Which of these steps are valid? Checking proposed lower bounds for the ⁴P energy of Ag⁴⁰⁺

In Ag⁴⁰⁺, N = 7 electrons move around a fixed nucleus of charge Z = 47. In atomic units their nonrelativistic Hamiltonian is H = Σ h_i + Σ 1/r_ij, with h = −½∇² − Z/r and the second sum over the 21 pairs. We bound E, the lowest energy with total spin S = 3/2, orbital angular momentum L = 1 and even parity, in the continuum and not just in a basis set. H conserves those and the z components of S and L, so we fix them all. States and levels of H always mean those of this sector. Working is shown rounded, but the final bounds have been verified in interval arithmetic from the exact integrals. Bounds on E are rounded outwards, and other bounds may be too. Some working uses unrounded values, so its last digits may not match, and a number printed as zero may only be small.

Shells and pairs
The levels of h are −Z²/2n², which is −1104.5 for the K shell (1s) and −276.125 for the L shell (2s and 2p). Call everything orthogonal to them external, or X. There h ≥ −Z²/18 = −122.7. The lowest occupation of the shells is K²L⁵, with a one-electron energy of −(13/8)Z² = −3589.625. Its only ⁴P term comes from the configuration 1s² 2s 2p⁴. Call it Φ. Here are the hydrogenic pair states, with the mean number of pairs that Φ has in each.
pair | number | ⟨r₁₂⟩ | ⟨1/r₁₂⟩
1s² ¹S | 1 | 0.04654 | 29.38
1s2s ¹S | 1/2 | 0.1313 | 10.90
1s2s ³S | 3/2 | 0.1332 | 8.833
1s2p ¹P° | 2 | 0.1087 | 12.21
1s2p ³P° | 6 | 0.1145 | 10.61
2s² ¹S | 0 | 0.1801 | 7.068
2s2p ¹P° | 1/2 | 0.1431 | 8.996
2s2p ³P° | 7/2 | 0.1895 | 6.242
2p² ¹S | 1/3 | 0.1454 | 10.19
2p² ³P | 4 | 0.1536 | 7.711
2p² ¹D | 5/3 | 0.1503 | 8.702
The pairs 2s² ¹S and 2p² ¹S have the same symmetry. The element between them is 0.04016 for r₁₂.

The upper bound
Summed over the pairs, the repulsion is 29.38 + (1/2)·10.90 + (3/2)·8.833 + 2·12.21 + 6·10.61 + (1/2)·8.996 + (7/2)·6.242 + (1/3)·10.19 + 4·7.711 + (5/3)·8.702 = 211.2, so the hydrogenic state has the energy −3378.4. With Z − q in place of Z in its orbitals, it has −(13/8)(Z² − q²) + 4.495(Z − q). That is least at q = 1.38, and gives E ≤ −3381.4. Hydrogenic orbitals with the separate charges 46.6 for 1s, 45.3 for 2s and 44 for 2p, made orthogonal in order of n, give E ≤ −3383.6.

A valid lower bound to start from
Bazley's inequality says that 1/r₁₂ ≥ Π(Π r₁₂ Π)⁻¹Π for any projector Π on pair states. For each pair we may choose Π according to where the other electrons are, since that commutes with everything that acts on the pair. Take Π to project on the KK, KL or LL pair states, whichever makes the number of K electrons 2. The resulting Hamiltonian conserves the occupation of the shells. With two K electrons, each pair within the K and L shells keeps a repulsion of 1/⟨r₁₂⟩. The exception is 2s² ¹S with 2p² ¹S, whose 2 × 2 matrix has to be inverted. That gives them 5.917 and 7.331, with −1.635 between them. All other pairs keep nothing.

Φ keeps a repulsion of 21.49 + (1/2)·7.617 + (3/2)·7.506 + 2·9.201 + 6·8.734 + (1/2)·6.987 + (7/2)·5.277 + (1/3)·7.331 + 4·6.511 + (5/3)·6.653 = 168.9, which gives an energy of −3420.7. Each other occupation that occurs in the sector has a floor under its energy.
occupation | one-electron energy ≥ | lowest term | repulsion kept | floor
K²L⁴X | −3436.2 | 1s² 2s² 2p² with 1s² 2p⁴ ³P | 122.2 | −3314.0
K²L³X² | −3282.8 | 1s² 2s² 2p with 1s² 2p³ ²P° | 86.4 | −3196.4
Of the remaining occupations that symmetry doesn't rule out, K²L²X³ has the lowest floor, −3072.3.
So −3420.8 ≤ E ≤ −3383.6. Here, as exercises, are some proposals for other steps that a proof might take. We set them knowing the answers, and any of them may be wrong on purpose. An operator inequality has to hold in every state, so one test function can refute it, but only an argument can confirm it.

Proposal 1
The same floors, taken over all terms, show that the ground-state energy of Ag⁴¹⁺ is at least −3191.4. One more electron has h ≥ −1104.5, and its repulsion is positive, so E ≥ −4295.9.
Check: For each position of the last electron, the state is antisymmetric in the other six, so their bound applies. So the step is valid. But it forgets the Pauli principle between the last electron and the others, and puts it in the full K shell, which costs (3/8)Z² = 828.375.

Proposal 2
Use Onsager's inequality, Σ 1/r_ij ≥ Σ (w∗σ)(r_i) − ½∫σ(w∗σ) − Nw(0)/2 for any charge σ, with w(r) = (1 − exp(−r²/0.03²))/r.
Check: This w is at most 1/r. The argument also needs the w-energy of the electrons minus σ to be nonnegative, so the Fourier transform of w must be nonnegative. That would make w largest at 0. But w(0) = 0, and two opposite unit charges a distance 0.03 apart have the energy w(0) − w(0.03) = −21.1. So the argument is false.

Proposal 3
Carry our bound over to the same term of Rh³⁸⁺ by scaling, which gives −3420.8·(45/47)² = −3135.9.
Check: With lengths in units of 1/Z, H/Z² is a fixed one-electron operator plus 1/Z times the repulsion. So E/Z² can only fall as Z rises, and a lower bound on it carries over to smaller charges only. A trial state for Rh³⁸⁺, with the charges 44.6 for 1s, 43.3 for 2s and 42 for 2p, made orthogonal in order of n, has the energy −3093.6. So the step is valid, and leaves a window of 42.3.

Proposal 4
For ψ = 1s2s ³S, start from Bazley's inequality for a higher power, 1/r₁₂² ≥ |ψ⟩⟨ψ|/⟨r₁₂²⟩, and take the square root of both sides.
Check: The two sides don't commute, but powers between 0 and 1 preserve inequalities between positive operators all the same (Löwner and Heinz). So the step is valid. With ⟨r₁₂²⟩ = 0.0204 it keeps 7.01, against 1/⟨r₁₂⟩ = 7.51.

Proposal 5
Use the screened 2p orbitals of charge 44, with projector p, in place of the hydrogenic ones. For l = 1, bound the one-electron operator by h ≥ −275.00p − 180(1 − p).
Check: In the screened orbital itself ⟨h⟩ = −275.00, so no harm shows there. But h couples it to other orbitals. Its squared overlap with the true 2p is [4·44·47/91²]⁵ = 0.99458. In the true orbital the left side is −276.12, and the right side is −275.00·0.99458 − 180·0.00542 = −274.48. So the step is false. To find a valid coefficient, note that h + 180 has one negative level with l = 1, and that the next level of h is −122.72. So the mean of its inverse in the screened orbital is at most G = −0.99458/96.12 + 0.00542/57.28 = −0.01025. Since that is negative, h + 180 ≥ p/G. Any coefficient of p up to −180 + 1/G = −277.55 is therefore valid.

Proposal 6
Raise the floor under external d electrons. Count the d orbitals χ with radial part r² exp(−19r) along with the K and L shells. Then every d orbital orthogonal to all of these has ⟨h⟩ ≥ −69.
Check: χ has the weight 0.937 in 3d, at −122.7, and 0.035 in 4d, at −69.0. The combination of those two that is orthogonal to χ has ⟨h⟩ = −(0.035·122.7 + 0.937·69.0)/0.972 = −71.0. So the step is false. In the other direction, an orbital orthogonal to χ has a weight of at most 1 − 0.937 in 3d, and the rest is at −69.0 or above. So ⟨h⟩ ≥ −72.5 is valid.